Spectral gap of a quantum graph with 14 vertices and 14 wires

The wires are AC, AD, CF, FG, GI, JK, JN of length 1; AB, CE, FH, GJ, HI, HL, IM of length 2. The Hamiltonian is −d²/dx², with ψ continuous and outgoing slopes that add up to zero at each vertex, so λ₁ = 0. Bound the gap λ₂. Does deleting a wire raise it or lower it?

Bounds are rounded outwards (lower ones down, upper ones up). Percentages and ratios come from the printed bounds.

Cutting AB, AC, AD, CE, CF, GJ, HL, IM, JK or JN disconnects the graph, so rearrangement compares it only with an interval of the same length 21 (Nicaise): λ₂ ≥ π²/441 ≥ 0.0223.

From above, take ψ linear on each wire, with A = 9, B = 11, C = 6, D = 9, E = 7, F = 1, G = −3, H = −3, I = −4, J = −7, K = −7, L = −3, M = −5, N = −7.

wire | ℓ | ∫ψ′² | ∫ψ | ∫ψ²
AB | 2 | 2 | 20 | 602/3
AC | 1 | 9 | 15/2 | 57
AD | 1 | 0 | 9 | 81
CE | 2 | 1/2 | 13 | 254/3
CF | 1 | 25 | 7/2 | 43/3
FG | 1 | 16 | −1 | 7/3
FH | 2 | 8 | −2 | 14/3
GI | 1 | 1 | −7/2 | 37/3
GJ | 2 | 8 | −10 | 158/3
HI | 2 | 1/2 | −7 | 74/3
HL | 2 | 0 | −6 | 18
IM | 2 | 1/2 | −9 | 122/3
JK | 1 | 0 | −7 | 49
JN | 1 | 0 | −7 | 49
all | 21 | 141/2 | 1/2 | 691

With its mean removed, λ₂ ≤ (141/2)/(691 − (1/2)²/21) = 5922/58043 ≤ 0.1021.

On all such functions, ∫ψ′² − 0.099∫ψ² has the diagonal (2.368, 0.434, 2.368, 0.967, 0.434, 2.368, 2.368, 1.302, 1.835, 2.368, 0.967, 0.434, 0.434, 0.967) and the off-diagonals −1.0165 for ℓ = 1 and −0.533 for ℓ = 2. Of its pivots 2.37, 0.314, 1.76, 0.158, 0.063, −6.93, 2.52, 1.34, 1.24, 2.22, 0.501, 0.189, 0.156, 0.014, one is negative, so these functions' gap exceeds 0.099. The rest of a general ψ vanishes at the vertices, adds its energy without a cross term, and costs at least π²/4. By Cauchy–Schwarz, 1/λ₂ ≤ 1/0.099 + 4/π², so λ₂ ≥ 0.09518. Dividing the wires into equal elements, the same two arguments give:

length | nodes | lower | upper | width/upper | time
1 | 21 | 0.09765 | 0.09864 | 1.0% | 2 ms
1/2 | 42 | 0.09779 | 0.09804 | 0.25% | 3 ms
1/4 | 84 | 0.097823 | 0.097885 | 0.063% | 7 ms
1/8 | 168 | 0.097831 | 0.097847 | 0.016% | 20 ms

On a wire of length ℓ, a solution of energy k² is fixed by its end values, which allows an exact count. The number of levels below k² is Σ⌊kℓ/π⌋ plus the number of negative Gaussian pivots of the vertex matrix with diagonal Σ cot kℓ and off-diagonals −1/sin kℓ.

Here every kℓ is below π, so only the pivots count.

k | pivots, A to N | count
0.31278 | 7.57, 0.999, 5.64, 0.495, 0.173, −27.5, 7.95, 4.25, 3.91, 7.08, 1.60, 0.587, 0.469, 0.00012 | 1
0.31279 | 7.57, 0.999, 5.63, 0.495, 0.173, −27.5, 7.95, 4.25, 3.91, 7.08, 1.60, 0.587, 0.469, −0.00015 | 2

The count alone gives 0.0978313 ≤ λ₂ ≤ 0.0978376, and its lower bound is 4.4 times the first one.

Deleting a wire removes both a connection and some length. The same count is repeated for each wire that lies on a loop.

deleted | trial ψ at its vertices | new λ₂ ≥ | new λ₂ ≤ | change of midpoint
FG | 1, −3 | 0.043732 | 0.043733 | −55%
FH | 1, −3 | 0.072619 | 0.072620 | −26%
GI | −3, −4 | 0.068929 | 0.068931 | −30%
HI | −3, −4 | 0.094024 | 0.094026 | −3.9%

Among these, the largest fall is 55%, for FG.